A wire with four sharp bends

A hard-walled strip of width 1 has mitred corners. Its centre line comes from infinity, turns 105° left at A, runs 1.5, turns 60° right at B, runs 1.5, turns 45° left at C, runs 1, turns 75° left at D, and goes on for ever. Bound the eigenvalues λₙ of −∇² below the continuum's edge π².

Bounds are rounded outwards (lower ones down, upper ones up). Gaps and binding energies come from the printed numbers.

Let the two leads start 1/4 beyond the first and last inner corners. Cut each lead off. A hard wall at the cut raises the levels. A Robin wall with the coefficient κ = √(t − ε), where t is that lead's threshold, can only lower any level that lies below the energy ε. With ε at the edge, finite elements (Lehmann–Goerisch from below, Ritz from above) bracket the count:

lead kept, in widths | Robin levels ≥ | hard levels ≤ | count | time
0 | 8.121, 9.061, 10.71 | 9.238, 10.29 | 1 to 2 | 0.6 s
1/2 | 8.416, 9.247, 10.57 | 8.754, 9.749, 11.22 | 2 | 0.3 s
3/2 | 8.544, 9.370, 10.31 | 8.582, 9.484, 10.77 | 2 | 0.3 s

Putting ε at each level gives the lower bounds below, and trial tails that decay at the rate κ give the upper ones. Binding is the edge minus the upper bound.

n | κ | lower | upper | binding/edge | gap/binding
1 | 1.142 | 8.5597 | 8.5638 | 13.2% | 0.31%
2 | 0.6708 | 9.41870 | 9.41935 | 4.56% | 0.14%

So exactly two levels lie below the edge. By the same method, a lone bend has its lowest level in [9.8208, 9.8210] at 45°, [9.7195, 9.7199] at 60°, [9.5159, 9.5166] at 75° and [8.6429, 8.6454] at 105°. So by the upper bounds λ₁ binds 1.07 times as strongly as the sharpest bend alone. The table gives the trial probabilities (uncertified).

n | AB | BC | CD | both ends
1 | 47.9% | 6.4% | 0.6% | 45.1%
2 | 1.4% | 16.1% | 35.5% | 47.0%